19 free fermions in a polyomino of 15 squares

A B · C D E
F G H I J ·
K L M N O ·

A to O are unit squares. Spinless fermions fill the lowest 19 levels λₙ of the continuum −∇² in their union, which has hard walls. Bound each level and the total energy. Which level is sin πx sin πy?

Bounds are rounded outwards (lower ones down, upper ones up). Gaps and percentages come from the printed bounds.

With area 15, the Li–Yau bound on the sum is 2π×19²/15 ≥ 151.2. Cutting the region into rectangles, and freeing each side that isn't entirely wall, lowers every level. A rectangle's levels are π² times the sum of (half-waves/length)² along x and y:

piece | size | hard on | levels/π²
AB | 2×1 | left, right, top | (1/2)² + (1/2)² = 1/2; 1 + (1/2)² = 5/4; too high: (1/2)² + (3/2)² = 5/2
CDE | 3×1 | left, right, top | (1/3)² + (1/2)² = 13/36; (2/3)² + (1/2)² = 25/36; 1 + (1/2)² = 5/4; too high: (4/3)² + (1/2)² = 73/36
FGHIJKLMNO | 5×2 | left, right, bottom | (1/5)² + (1/4)² = 41/400; (2/5)² + (1/4)² = 89/400; (3/5)² + (1/4)² = 169/400; (1/5)² + (3/4)² = 241/400; (4/5)² + (1/4)² = 281/400; (2/5)² + (3/4)² = 289/400; (3/5)² + (3/4)² = 369/400; 1 + (1/4)² = 17/16; (4/5)² + (3/4)² = 481/400; (6/5)² + (1/4)² = 601/400; 1 + (3/4)² = 25/16; (1/5)² + (5/4)² = 641/400; (2/5)² + (5/4)² = 689/400; (3/5)² + (5/4)² = 769/400; too high: (6/5)² + (3/4)² = 801/400

Hard partitions raise every level:

piece | size | levels/π²
AB | 2×1 | (1/2)² + 1 = 5/4; 1 + 1 = 2; too high: (3/2)² + 1 = 13/4
CDE | 3×1 | (1/3)² + 1 = 10/9; (2/3)² + 1 = 13/9; 1 + 1 = 2; too high: (4/3)² + 1 = 25/9
FGHIJKLMNO | 5×2 | (1/5)² + (1/2)² = 29/100; (2/5)² + (1/2)² = 41/100; (3/5)² + (1/2)² = 61/100; (4/5)² + (1/2)² = 89/100; (1/5)² + 1 = 26/25; (2/5)² + 1 = 29/25; 1 + (1/2)² = 5/4; (3/5)² + 1 = 34/25; (4/5)² + 1 = 41/25; (6/5)² + (1/2)² = 169/100; 1 + 1 = 2; (7/5)² + (1/2)² = 221/100; (1/5)² + (3/2)² = 229/100; (2/5)² + (3/2)² = 241/100; too high: (6/5)² + 1 = 61/25

Crouzeix–Raviart levels μₙ on triangles of diameter at most h give 1/λₙ ≤ 1/μₙ + (0.1893h)² (Liu). This proves λ₂₄ ≥ 25.8, which lets the Lehmann–Goerisch method turn 23 piecewise polynomial Ritz functions into lower bounds. Level by level, there are four lower bounds and two upper ones:

n | ≥ cut | ≥ enclosing 6×3 box | ≥ Liu | ≥ Lehmann | ≤ Ritz | ≤ partitioned
1 | 1.01 | 1.37 | 2.29 | 2.3095 | 2.3096 | 2.87
2 | 2.19 | 2.19 | 2.93 | 2.9511 | 2.9512 | 4.05
3 | 3.56 | 3.56 | 4.71 | 4.7432 | 4.7433 | 6.03
4 | 4.16 | 4.66 | 6.12 | 6.1709 | 6.1710 | 8.79
5 | 4.93 | 5.48 | 6.79 | 6.8474 | 6.8475 | 10.27
6 | 5.94 | 5.48 | 8.19 | 8.2748 | 8.2749 | 10.97
7 | 6.85 | 6.85 | 9.46 | 9.5837 | 9.5838 | 11.45
8 | 6.93 | 7.95 | 10.80 | 10.9311 | 10.9312 | 12.34
9 | 7.13 | 8.77 | 11.32 | 11.4327 | 11.4329 | 12.34
10 | 9.10 | 10.14 | 12.19 | 12.3419 | 12.3421 | 13.43
11 | 10.48 | 10.96 | 12.81 | 12.9732 | 12.9734 | 14.26
12 | 11.86 | 10.96 | 13.20 | 13.3884 | 13.3886 | 16.19
13 | 12.33 | 11.24 | 15.11 | 15.3374 | 15.3376 | 16.68
14 | 12.33 | 12.33 | 16.10 | 16.3330 | 16.3333 | 19.74
15 | 14.82 | 14.25 | 17.30 | 17.5905 | 17.5908 | 19.74
16 | 15.42 | 14.25 | 19.17 | 19.4890 | 19.4904 | 19.74
17 | 15.81 | 14.53 | 19.33 | 19.6489 | 19.6504 | 21.82
18 | 17.00 | 16.72 | 19.35 | 19.7391 | 19.7393 | 22.61
19 | 18.97 | 17.82 | 20.65 | 21.0116 | 21.0142 | 23.79

Below, bracketing sums the cut and partitioned columns, and the finer Liu row and the last row sum theirs. The other rows are separate runs. Rows with a polynomial degree use Lehmann–Goerisch and Ritz, on meshes that are plain or graded towards the re-entrant corners. Liu's totals are compared with the last upper bound.

method | size | total ≥ | total ≤ | gap/upper | time
bracketing | 3 and 3 pieces | 180 | 268 | 33% | –
Liu, h = 0.50 | 340 edges | 189.9 | – | 18% | 60 ms
Liu, h = 0.13 | 5680 edges | 227.8 | – | 1.4% | 0.6 s
degree 2 | 101 functions | no bound, as Ritz value 23 is 29.48 | 249.2 | – | 6 ms
degree 3 | 241 functions | 216 | 233 | 7.3% | 20 ms
degree 3, graded | 547 functions | 224.4 | 232.0 | 3.3% | 40 ms
degree 5, graded | 2441 functions | 231.0974 | 231.1055 | 0.0035% | 0.2 s

The function sin πx sin πy vanishes on every grid line, so 2π² = 19.739… is an exact level. Only the enclosure of λ₁₈ contains it, so it is that level, and simple. It has 15 nodal domains, where Courant's theorem allows 18.